A lower bound worked in full for formaldoxime (H₂CNOH) with C–H1 at 2.2 Å, (4e, 4o)

The model geometry is planar Cs, with these bond lengths in Å: C–N 1.26; N–O 1.39; C–H1 1.09; C–H2 1.08; O–H3 0.97. Angles: O–N–C 116°, H1–C–N 124°, H2–C–N 116°, H3–O–N 105°. Dihedrals: O–N–C–H1 0°, H3–O–N–C 180°. From there C–H1 is set to 2.2 Å, the pieces moving rigidly. H is the Coulomb Hamiltonian of 4 electrons in the 4 natural orbitals of a ¹A′ CASSCF/def2-SVP solution, with 10 inner orbitals (9 a′, 1 a″) kept full.

Orbitals (Cs labels; main atomic weights):
1 (a″): π(C–N); N 2p 51%, C 2p 47%
2 (a′): σ(C–H1); H1 1s 50%, C 2p 36%
3 (a′): σ*(C–H1); H1 1s 49%, C 2p 33%
4 (a″): π*(C–N); C 2p 53%, N 2p 44%

With E_pq = Σ_σ a†_pσ a_qσ, and leaving out the constant energy of the nuclei and inner orbitals, H = Σ h_pq E_pq + ½ Σ (pq|rs)(E_pq E_rs − δ_qr E_ps). The integrals below, rounded to whole millihartrees (mEh), define this finite model, whose lower bounds say nothing about the continuum. Those not related to them by permutation symmetry are zero.
h₁₁ = −1556, h₂₂ = −1416, h₃₃ = −1287, h₄₄ = −1263, h₁₄ = 72, h₂₃ = −201
(11|11) = 509, (22|22) = 444, (33|33) = 473, (44|44) = 539, (11|22) = 297, (11|33) = 313, (11|44) = 511, (22|33) = 450, (22|44) = 317, (33|44) = 336
(12|12) = 9, (13|13) = 10, (14|14) = 160, (23|23) = 177, (24|24) = 14, (34|34) = 17
(11|14) = 38, (11|23) = 110, (12|13) = 9, (12|24) = −10, (12|34) = −10, (13|24) = −10, (13|34) = −11, (14|22) = −61, (14|23) = −33, (14|33) = −65, (14|44) = 26, (22|23) = −11, (23|33) = −11, (23|44) = 124, (24|34) = 15

Enclose its lowest singlet energy E by a trial state and a certificate short enough to check.

Energy bounds are rounded outwards (lower ones down, upper ones up), and floors on eigenvalues and the certificate's constant are rounded down. Gaps come from the printed energies.

The determinant Φ with occupations |2200⟩ has E₀ = 2h₁₁ + 2h₂₂ + (11|11) + (22|22) + 4(11|22) − 2(12|12) = −3821. These orthogonal functions have its spin:
E₃₂²Φ/2, with coupling to Φ (23|23) = 177, lies −2h₂₂ + 2h₃₃ − (22|22) + (33|33) − 4(11|22) + 4(11|33) + 2(12|12) − 2(13|13) = 349 above it
E₄₁²Φ/2, with coupling to Φ (14|14) = 160, lies −2h₁₁ + 2h₄₄ − (11|11) + (44|44) − 4(11|22) + 4(22|44) + 2(12|12) − 2(24|24) = 686 above it
E₃₁²E₄₂²Φ/4, with coupling to Φ 0
On Φ and these, H − E₀ has the lower triangle [0; 177, 349; 160, 0, 686; 0, 160, 177, 1043]. The coefficients 1, −0.42, −0.22, 0.09 give E ≤ −3821 − 134.9709/1.2329 ≤ −3930.47. Full CI, which is numerically exact, gives E ≤ −3933.359, so the correlation energy E₀ − E is 112.359 mEh.

On 4 electrons, H is a sum over pairs of K = (h + h′)/3 + v, where h and h′ act on the pair's two electrons and v is their repulsion. A singlet has on average 3 singlet and 3 triplet pairs. Each costs at least K's lowest eigenvalue for its spin (the D condition). The normalized pair 11 has 2×(−1556)/3 + 509 = −528.3, and 12 has (−1556 − 1416)/3 + 297 ± 9. Here are K's blocks, as rounded lower triangles, each with a floor on its eigenvalues that was proved by exact elimination.
Singlet 11, 14, 22, 23, 33, 44: [−528.3; 87.7, −268.7; 9.0, −14.1, −500.0; 12.7, −20.0, −110.3, −274.0; 10.0, −15.6, 177.0, −110.3, −385.0; 160.0, 70.7, 14.0, 21.2, 17.0, −303.0] ≥ −631.1
Singlet 12, 13, 24, 34: [−684.7; 52.0, −624.7; −47.0, −43.0, −562.0; −43.0, −52.0, 72.0, −497.0] ≥ −717.9
Triplet 12, 13, 24, 34: [−702.7; 34.0, −644.7; 27.0, 23.0, −590.0; 23.0, 30.0, 42.0, −531.0] ≥ −720.4
Triplet 14: at least −588.7
Triplet 23: −628.0
So E ≥ −3×717.9 − 3×720.4 = −4314.9, a gap of 340% of the correlation energy.

Holes give the Q condition. The full shell has the Fock elements F₁₁ = −1556 + 509 + 2×297 − 9 + 2×313 − 10 + 2×511 − 160 = 1016, F₂₂ = −1416 + 444 + 2×297 − 9 + 2×450 − 177 + 2×317 − 14 = 956, F₃₃ = −1287 + 473 + 2×313 − 10 + 2×450 − 177 + 2×336 − 17 = 1180, F₄₄ = −1263 + 539 + 2×511 − 160 + 2×317 − 14 + 2×336 − 17 = 1413, F₁₄ = −95 and F₂₃ = 221, and the energy tr(h + F) = −957. Its 4 holes have −F for h and the same repulsion, and form 3 singlet and 3 triplet pairs.
Singlet 11, 14, 22, 23, 33, 44: [−168.3; 98.5, −138.7; 9.0, −14.1, −193.3; 12.7, −20.0, −119.7, −85.0; 10.0, −15.6, 177.0, −119.7, −313.7; 160.0, 81.6, 14.0, 21.2, 17.0, −403.0] ≥ −489.5
Singlet 12, 13, 24, 34: [−351.3; 45.3, −409.0; −39.3, −43.0, −458.7; −43.0, −44.3, 65.3, −511.3] ≥ −557.5
Triplet 12, 13, 24, 34: [−369.3; 27.3, −429.0; 19.3, 23.0, −486.7; 23.0, 22.3, 35.3, −545.3] ≥ −563.5
Triplet 14: at least −458.7
Triplet 23: −439.0
So E ≥ −957 − 3×557.5 − 3×563.5 = −4320.0, a gap of 344%.

Subtracting squares first does better. Let γ_pq = ⟨E_pq⟩ and Γ_pq,rs = Σ_στ ⟨a†_pσ a†_qτ a_sτ a_rσ⟩ = Γ_qp,sr = Γ_rs,pq in a real state, so that ⟨H⟩ = Σ h_pq γ_pq + ½ Σ (pr|qs) Γ_pq,rs. ‖B‖² is ⟨B†B⟩ summed over any spin components, and P†_pq = a†_p↑a†_q↓ + a†_q↑a†_p↓ (one term if p = q).
s₁ = ‖P†₂₂ − 0.5P†₂₃ + 0.39P†₃₃‖² = 1.6521 − 1.25γ₂₂ − 0.4021γ₃₃ + 1.39γ₂₃ + 0.5Γ₂₂,₂₂ + 0.25Γ₂₃,₂₃ + 0.25Γ₂₃,₃₂ + 0.07605Γ₃₃,₃₃ − Γ₂₂,₂₃ + 0.39Γ₂₂,₃₃ − 0.39Γ₂₃,₃₃
s₂ = ‖P†₁₁ + 0.46P†₁₄ + 0.23P†₄₄‖² = 1.4761 − 1.2116γ₁₁ − 0.2645γ₄₄ − 1.1316γ₁₄ + 0.5Γ₁₁,₁₁ + 0.2116Γ₁₄,₁₄ + 0.2116Γ₁₄,₄₁ + 0.02645Γ₄₄,₄₄ + 0.92Γ₁₁,₁₄ + 0.23Γ₁₁,₄₄ + 0.2116Γ₁₄,₄₄
s₃ = ‖E₁₄ − 0.29E₂₃ + 0.26E₄₁ − 0.19E₃₂‖² = 0.0676γ₁₁ + 0.0361γ₂₂ + 0.0841γ₃₃ + γ₄₄ + 1.0676Γ₁₄,₄₁ + 0.1202Γ₂₃,₃₂ + 0.52Γ₁₁,₄₄ − 0.5308Γ₁₂,₄₃ − 0.6788Γ₁₃,₄₂ + 0.1102Γ₂₂,₃₃
s₄ = ‖E₁₂ + 0.89E₁₃ − 0.26E₄₂ − 0.25E₄₃‖² = 1.0676γ₂₂ + 0.8546γ₃₃ + 1.91γ₂₃ + Γ₁₂,₂₁ + 0.7921Γ₁₃,₃₁ + 0.0676Γ₂₄,₄₂ + 0.0625Γ₃₄,₄₃ − 0.52Γ₁₂,₂₄ + 1.78Γ₁₂,₃₁ − 0.4628Γ₁₂,₃₄ − 0.5Γ₁₃,₂₄ − 0.445Γ₁₃,₃₄ + 0.13Γ₂₄,₄₃
s₅ = ‖P†₁₁ + 0.65P†₂₂‖² = 1.4225 − γ₁₁ − 0.4225γ₂₂ + 0.5Γ₁₁,₁₁ + 0.21125Γ₂₂,₂₂ + 0.65Γ₁₁,₂₂
s₆ = ‖E₁₃ − 0.82E₁₂ + 0.26E₄₃ + 0.05E₄₂‖² = 0.6749γ₂₂ + 1.0676γ₃₃ − 1.614γ₂₃ + 0.6724Γ₁₂,₂₁ + Γ₁₃,₃₁ + 0.0025Γ₂₄,₄₂ + 0.0676Γ₃₄,₄₃ − 0.082Γ₁₂,₂₄ − 1.64Γ₁₂,₃₁ + 0.1Γ₁₂,₃₄ − 0.4264Γ₁₃,₂₄ + 0.52Γ₁₃,₃₄ + 0.026Γ₂₄,₄₃
s₇ = ‖E₂₃ + 0.37E₃₂ + 0.35E₁₄ + 0.02E₄₁‖² = 0.0004γ₁₁ + 0.1369γ₂₂ + γ₃₃ + 0.1225γ₄₄ + 0.1229Γ₁₄,₄₁ + 1.1369Γ₂₃,₃₂ + 0.014Γ₁₁,₄₄ + 0.299Γ₁₂,₄₃ + 0.7148Γ₁₃,₄₂ + 0.74Γ₂₂,₃₃

In ⟨H⟩ − 165.4s₁ − 166.1s₂ − 113.8s₃ − 16s₄ − 4.4s₅ − 9s₆ − 28s₇, these coefficients change:
constant: −1.6521×165.4 − 1.4761×166.1 − 1.4225×4.4 ≥ −524.7
γ₁₁: −1556 + 1.2116×166.1 − 0.0676×113.8 + 4.4 − 0.0004×28 ≈ −1358.06
γ₂₂: −1416 + 1.25×165.4 − 0.0361×113.8 − 1.0676×16 + 0.4225×4.4 − 0.6749×9 − 0.1369×28 ≈ −1238.49
γ₃₃: −1287 + 0.4021×165.4 − 0.0841×113.8 − 0.8546×16 − 1.0676×9 − 28 ≈ −1281.35
γ₄₄: −1263 + 0.2645×166.1 − 113.8 − 0.1225×28 ≈ −1336.3
γ₁₄: 144 + 1.1316×166.1 ≈ 331.96
γ₂₃: −402 − 1.39×165.4 − 1.91×16 + 1.614×9 = −647.94
Γ₁₁,₁₁: 254.5 − 0.5×166.1 − 0.5×4.4 = 169.25
Γ₁₂,₂₁: 9 − 16 − 0.6724×9 ≈ −13.05
Γ₁₃,₃₁: 10 − 0.7921×16 − 9 ≈ −11.67
Γ₁₄,₁₄: 511 − 0.2116×166.1 ≈ 475.85
Γ₁₄,₄₁: 160 − 0.2116×166.1 − 1.0676×113.8 − 0.1229×28 ≈ −0.08
Γ₂₂,₂₂: 222 − 0.5×165.4 − 0.21125×4.4 ≈ 138.37
Γ₂₃,₂₃: 450 − 0.25×165.4 = 408.65
Γ₂₃,₃₂: 177 − 0.25×165.4 − 0.1202×113.8 − 1.1369×28 ≈ 90.14
Γ₂₄,₄₂: 14 − 0.0676×16 − 0.0025×9 ≈ 12.9
Γ₃₃,₃₃: 236.5 − 0.07605×165.4 ≈ 223.92
Γ₃₄,₄₃: 17 − 0.0625×16 − 0.0676×9 ≈ 15.39
Γ₄₄,₄₄: 269.5 − 0.02645×166.1 ≈ 265.11
Γ₁₁,₁₄: 76 − 0.92×166.1 ≈ −76.81
Γ₁₁,₂₂: 9 − 0.65×4.4 = 6.14
Γ₁₁,₄₄: 160 − 0.23×166.1 − 0.52×113.8 − 0.014×28 ≈ 62.23
Γ₁₂,₂₄: −20 + 0.52×16 + 0.082×9 ≈ −10.94
Γ₁₂,₃₁: 18 − 1.78×16 + 1.64×9 = 4.28
Γ₁₂,₃₄: −20 + 0.4628×16 − 0.1×9 ≈ −13.5
Γ₁₂,₄₃: −66 + 0.5308×113.8 − 0.299×28 ≈ −13.97
Γ₁₃,₂₄: −20 + 0.5×16 + 0.4264×9 ≈ −8.16
Γ₁₃,₃₄: −22 + 0.445×16 − 0.52×9 = −19.56
Γ₁₃,₄₂: −66 + 0.6788×113.8 − 0.7148×28 ≈ −8.77
Γ₁₄,₄₄: 52 − 0.2116×166.1 ≈ 16.85
Γ₂₂,₂₃: −22 + 165.4 = 143.4
Γ₂₂,₃₃: 177 − 0.39×165.4 − 0.1102×113.8 − 0.74×28 ≈ 79.23
Γ₂₃,₃₃: −22 + 0.39×165.4 ≈ 42.51
Γ₂₄,₄₃: 30 − 0.13×16 − 0.026×9 ≈ 27.69
Sharing each, unrounded, among its equal moments gives new integrals, and a new K.
Singlet 11, 14, 22, 23, 33, 44: [−566.87; 23.93, −422.35; 6.14, −14.14, −548.92; 12.73, −20.00, −51.32, −341.16; 10.00, −15.56, 79.23, −122.66, −406.39; 62.23, 90.16, 14.00, 21.21, 17.00, −360.65] ≥ −585.07
Singlet 12, 13, 24, 34: [−581.57; 4.15, −578.47; −11.14, −8.46, −528.37; −13.73, −19.45, 29.85, −521.16] ≥ −585.05
Triplet 12, 13, 24, 34: [−555.46; −0.13, −555.13; 0.20, 0.30, −554.16; 0.24, −0.11, 2.17, −551.94] ≥ −555.72
Triplet 14: at least −422.19
Triplet 23: at least −521.44
So E ≥ −524.7 − 3×585.07 − 3×555.72 = −3947.07, a gap of 12%, and with the short trial state −3947.07 ≤ E ≤ −3930.47.

What each square buys, with the weights optimized afresh each time:
square | E ≥ with those up to it | E ≥ with all but it
s₁ | −4143 | −4113.7
s₂ | −4024.7 | −4078.6
s₃ | −3974.8 | −4010.6
s₄ | −3969.1 | −3971.8
s₅ | −3965.8 | −3951.2
s₆ | −3963.4 | −3965.7
s₇ | −3946.5 | −3963.4

A semidefinite program over all squares of aa, a†a† and a†a (DQG) certifies −3935.99 (a gap of 2.3%, in 0.02 s). Adding T1 and T2′, the sums of two squares of cubic operators whose three-electron terms cancel, gives −3933.390 (a gap of 0.028%, in 0.06 s).